A particle in a polyiamond of 40 triangles

▲A ▼B ▲C ▼D ▲E ▼F ▲G ·· ··
▼H ▲I ▼J ▲K ▼L ▲M ▼N ▲O ··
▲P ▼Q ▲R ▼S ▲T ▼U ▲V ▼W ▲X
▼Y ▲Z ▼a ▲b ▼c ▲d ▼e ▲f ▼g
·· ▼h ▲i ▼j ▲k ▼l ▲m ▼n ··

These equilateral triangles of side 1 are joined along their common edges. Bound the lowest eigenvalue λ₁ of the continuum −∇² with hard walls. Where is the particle?

Bounds are rounded outwards (lower ones down, upper ones up), and the tabulated levels μ are rounded down. Gaps come from the printed bounds.

The area is 10√3, so Faber–Krahn gives λ₁ ≥ 1.048. Along the three lattice directions, chord lengths ℓ are at most (5, 5, 5) in R, S, T, U, a, b and c; (5, 5, 4) in E, K, L, M, Q, V, d, e and j; (5, 4, 4) in C, D, F, G, I, J, N, W, k and l. Each chord costs at least π²/ℓ², |∇ψ|² is 2/3 of the three squared derivatives' sum, and no triangle, listed or not, has a smaller Σ1/ℓ² than the first, so λ₁ ≥ (2π²/3)(1/25 + 1/25 + 1/25) ≥ 0.7895.

Crouzeix–Raviart functions are linear on each triangle and match only at edge midpoints. Their lowest level μ obeys μu = 16u − 4s, where s sums u over the other edges of an edge's two triangles. By Collatz–Wielandt, the largest s/u for any positive u on the 52 inner edges bounds μ from below:

edge | u | s | s/u ≤
AB | 10 | 11 + 23 = 34 | 3.400
AH | 11 | 10 + 31 = 41 | 3.728
BC | 23 | 10 + 27 + 47 = 84 | 3.653
CD | 27 | 23 + 47 + 30 = 100 | 3.704
CJ | 47 | 23 + 27 + 54 + 72 = 176 | 3.745
DE | 30 | 27 + 27 + 56 = 110 | 3.667
EF | 27 | 30 + 56 + 15 = 101 | 3.741
EL | 56 | 30 + 27 + 78 + 73 = 208 | 3.715
FG | 15 | 27 + 28 = 55 | 3.667
GN | 28 | 15 + 57 + 31 = 103 | 3.679
HI | 31 | 11 + 54 + 51 = 116 | 3.742
IJ | 54 | 47 + 31 + 51 + 72 = 201 | 3.723
IQ | 51 | 31 + 54 + 37 + 68 = 190 | 3.726
JK | 72 | 47 + 54 + 78 + 90 = 269 | 3.737
KL | 78 | 56 + 72 + 90 + 73 = 291 | 3.731
KS | 90 | 72 + 78 + 89 + 98 = 337 | 3.745
LM | 73 | 56 + 78 + 57 + 81 = 272 | 3.727
MN | 57 | 28 + 73 + 81 + 31 = 213 | 3.737
MU | 81 | 73 + 57 + 94 + 79 = 303 | 3.741
NO | 31 | 28 + 57 + 30 = 115 | 3.710
OW | 30 | 31 + 54 + 26 = 111 | 3.700
PQ | 37 | 51 + 17 + 68 = 136 | 3.676
PY | 17 | 37 + 26 = 63 | 3.706
QR | 68 | 51 + 37 + 89 + 76 = 253 | 3.721
RS | 89 | 90 + 68 + 76 + 98 = 332 | 3.731
Ra | 76 | 68 + 89 + 54 + 72 = 283 | 3.724
ST | 98 | 90 + 89 + 94 + 94 = 367 | 3.745
TU | 94 | 81 + 98 + 94 + 79 = 352 | 3.745
Tc | 94 | 98 + 94 + 81 + 79 = 352 | 3.745
UV | 79 | 81 + 94 + 54 + 66 = 295 | 3.735
VW | 54 | 30 + 79 + 66 + 26 = 201 | 3.723
Ve | 66 | 79 + 54 + 66 + 47 = 246 | 3.728
WX | 26 | 30 + 54 + 13 = 97 | 3.731
Xg | 13 | 26 + 22 = 48 | 3.693
YZ | 26 | 17 + 54 + 26 = 97 | 3.731
Za | 54 | 76 + 26 + 26 + 72 = 200 | 3.704
Zh | 26 | 26 + 54 + 15 = 95 | 3.654
ab | 72 | 76 + 54 + 81 + 57 = 268 | 3.723
bc | 81 | 94 + 72 + 57 + 79 = 302 | 3.729
bj | 57 | 72 + 81 + 28 + 31 = 212 | 3.720
cd | 79 | 94 + 81 + 66 + 54 = 295 | 3.735
de | 66 | 66 + 79 + 54 + 47 = 246 | 3.728
dl | 54 | 79 + 66 + 30 + 26 = 201 | 3.723
ef | 47 | 66 + 66 + 22 + 22 = 176 | 3.745
fg | 22 | 13 + 47 + 22 = 82 | 3.728
fn | 22 | 47 + 22 + 13 = 82 | 3.728
hi | 15 | 26 + 28 = 54 | 3.600
ij | 28 | 57 + 15 + 31 = 103 | 3.679
jk | 31 | 57 + 28 + 30 = 115 | 3.710
kl | 30 | 54 + 31 + 26 = 111 | 3.700
lm | 26 | 54 + 30 + 13 = 97 | 3.731
mn | 13 | 22 + 26 = 48 | 3.693

So μ ≥ 16 − 4×367/98 = 50/49, from ST. Liu's bound 1/λ₁ ≤ 1/μ + (0.1893h)² allows for what such functions miss on triangles of side h. With h = 1 it gives λ₁ ≥ 0.9844. From above, take a continuous piecewise linear ψ with these values on the lattice with h = 1/2, where dots lie on the wall:

     ·   ·   ·   ·   ·   ·   ·
   ·   2   4   5   6   5   4   ·
 ·   2   6   9  11  11   9   6   ·
   ·   5  10  14  16  15  12   6   ·
     ·   9  15  18  19  17  12   6   ·
   ·   6  13  18  20  20  16  11   5   ·
 ·   4   9  15  18  19  18  14   9   3   ·
   ·   5  10  14  16  16  14  10   5   ·
     ·   5   9  11  12  11   9   5   ·
       ·   3   5   6   6   5   3   ·
         ·   ·   ·   ·   ·   ·   ·

With Σψ² = 8284 and Σψψ′ = 23131 over neighbouring pairs, λ₁ ≤ 32(24852 − 23131)/(24852 + 23131) ≤ 1.148. On finer meshes, the same two methods give:

h | edges | μ | lower | upper | gap/upper | time
1/2 | 224 | 1.104 | 1.093 | 1.140 | 4.1% | 20 ms
1/4 | 928 | 1.111 | 1.108 | 1.122 | 1.2% | 20 ms
1/8 | 3776 | 1.1140 | 1.1133 | 1.1171 | 0.34% | 70 ms
1/16 | 15232 | 1.1147 | 1.1145 | 1.1157 | 0.11% | 0.9 s (also bounding λ₂ to λ₅)

Given λ₂ ≥ 2.65 from the last mesh, Lehmann–Goerisch with 1849 quartic functions narrows this to 1.1151146 ≤ λ₁ ≤ 1.1151165.

From the largest down, the probabilities in the best trial state, and in brackets those of the Crouzeix–Raviart eigenvector at h = 1 (both uncertified), are T 9.3% (9.2%), S 8.4% (8.5%), U 7.4% (7.3%), c 7.2% (7.1%), K 6.2% (6.4%), R 5.7% (5.9%), M 5.1% (5.0%), b 4.8% (4.8%), L 4.8% (4.7%), V 4.6% (4.5%), d 4.6% (4.4%), a 4.3% (4.3%) and the other 28 together 27.6% (27.9%).